Bose–Bose mixture on the pyrochlore lattice at filling 1/2 + 1/2

Each site of the infinite pyrochlore lattice (corner-sharing tetrahedra) holds any number of bosons a and b, with n = n_a + n_b. A site has 6 neighbours.
H = −Σ_⟨ij⟩ K_ij + Σ u_i, with K_ij = a_i†a_j + b_i†b_j + h.c. and u = 20n_a(n_a − 1) + 20n_b(n_b − 1) + 30n_a n_b.
Bound e, the lowest energy per site at mean density ⟨n_a⟩ = 1/2 and ⟨n_b⟩ = 1/2.

Bounds and percentage ranges are rounded outwards (lower ends down, upper ends up), and the tail's coefficients down. Gaps and other percentages come from the printed numbers.

Anderson's bound writes H as a sum of overlapping cluster Hamiltonians h, each at least its lowest level. A chemical potential handles the density: replacing u by v = u − 2n shifts e by −2. Each h conserves N = Σ n, so small N can be diagonalized (levels at or near the minimum are rounded down, to certified floors). For the tail of large N, h is bounded by a sum of one-site floors, since ±K_ij ≤ n_i + n_j, and minimizing over the composition gives u ≥ (35/2)n² − 20n.
A bond has h = −K₁₂ + (1/6)(v₁ + v₂). On |a, b⟩, |ab, 0⟩ (symmetrized) it is [−2/3, −2; −2, 13/3]. For N = 0…2 the lowest levels, with their (N_a, N_b), are 0, −1.333 (1, 0), −1.3683 (1, 1). For whole n the floor is (35/12)n² − (14/3)n ≥ 5n − 23/3 on each end, so h ≥ 5N − 46/3, which is at least −0.3334 from N = 3 on. So e ≥ 2 + 3 × (−1.3683) ≥ −2.105.

For the star of bonds around a site, let h be 0.72u − 9.92n at the centre, plus the mean of 0.28u − 1.47n − 3K over its 6 neighbours. For N = 0…10 the lowest levels, with their (N_a, N_b), are 0, −10.073 (1, 0), −10.694 (1, 1), −11.162 (2, 1), −11.557 (2, 2), −11.835 (3, 2), −12.007 (3, 3), −12.0202 (4, 3), −11.329 (4, 4), −10.434 (5, 4), −9.4 (5, 5), and none is below −8.200 from there to N = 14. For whole n the floor is 12.6n² − 27.32n ≥ 2n − 16.72 on the centre and (49/60)n² − 1.6784n ≥ 2n − 4.0902 on each of 6 tips, so h ≥ 2N − 41.2612, which is at least −11.2612 from N = 15 on. The stars add up to H with u replaced by u − 11.39n, so e ≥ 11.39 − 12.0202 ≥ −0.631.

Trial states bound e from above. The best Gutzwiller product of one-site states that was found has probabilities P(0), P(1), … ≈ 0.010, 0.981, 0.009, <0.001, … with |⟨a⟩| = 0.16 and |⟨b⟩| = 0.16. From its unrounded amplitudes, on-site energy 0.308 and hopping −0.313 give e ≤ −0.005. Products of clusters of 2 sites, holding 1/6 of the bonds, give −0.066. Those of 3 sites, holding 1/3 of the bonds, give −0.133. A pair gas starts from n = 1 everywhere, each boson in the same superposition, with energy 0. Exciting a bond to the normalized first-order correction to its two sites costs Δ = 33.6, with matrix element τ = 1.4√2. Let ψ be the square root of a distribution that excites disjoint bonds with weight y² each, y = 0.057. As ψ ≥ 0 and no off-diagonal element of H is positive, other hops can be dropped, and a bond that is excited with probability w adds at most w(Δ − 2τ/y). The monomer–dimer recursion gives w ≥ 0.003137. With 3 bonds per site that adds at most −0.337, so e ≤ −0.337.

In the table, a cluster's bonds first have equal weights within a class, each with its share of its ends. Then each u, n_a, n_b and bond gets its own weight. The chemical potential is optimized for every entry. Sectors up to the listed N are certified one by one, on symmetric states, which hold the lowest level by Perron–Frobenius. A 4-clique is four mutually bonded sites. Gaps from the reweighted bounds to −0.337 are relative to T = 0.654, the size of the retained hopping energy in the pair gas.
clusters | sites | N ≤ | states in the largest sector | e ≥ (equal) | e ≥ (reweighted) | gap | seconds
bonds | 2 | 18 | 50 | −2.105 | −2.105 | 270% | 0.4
pairs of adjacent bonds | 3 | 6 | 52 | −1.446 | −1.334 | 152% | 0.2
triangles | 3 | 6 | 19 | −1.322 | −1.322 | 151% | 0.1
4-cliques | 4 | 8 | 74 | −1.029 | −1.029 | 106% | 0.2
stars | 7 | 15 | 19299 | −0.723 | −0.631 | 45% | 48

Once averaged over the lattice's symmetries, a state has the same ⟨n⟩, ⟨u⟩ and ⟨K⟩ throughout each class, and reweighting exploits that. The optimum of the equally weighted stars has these uncertified averages:
part | averages | its best share of the class's u or K
α: 1 site of degree 6 | ⟨n⟩ = 1.00, ⟨u⟩ = 1.32 | 0.72
β: 6 sites of degree 1 | ⟨n⟩ = 1.00, ⟨u⟩ = 0.56 | 0.28
6 bonds α–β | ⟨K⟩ = 0.55 | 1.00
After reweighting, ⟨u⟩ = 1.01 on sites and ⟨K⟩ = 0.55 on bonds. Leaving the weights of n or of u unoptimized gives −0.659 or −0.723. With all weights free, also making equivalent sites agree on every P(n) up to n = 4 gives −0.629. At the reweighted optimum (−0.631) the 7-site cluster has N = 7. Thus −0.629 ≤ e ≤ −0.337, and the Gutzwiller bound is too high by 50% to 96% of T.

With the hopping scaled by s, using reweighted 4-cliques:
s | e ≥ | Gutzwiller e ≤
1/4 | −0.051 | 0.000
1/2 | −0.221 | 0.000
3/4 | −0.540 | 0.000
5/4 | −1.691 | −0.310
3/2 | −2.511 | −0.929
2 | −4.512 | −2.675
As e is concave in s, the true hopping energy at s = 1 is at least (−4.512 + 0.337)/1 = −4.175 and at most (−0.337 + 0.051)/0.75 < −0.381.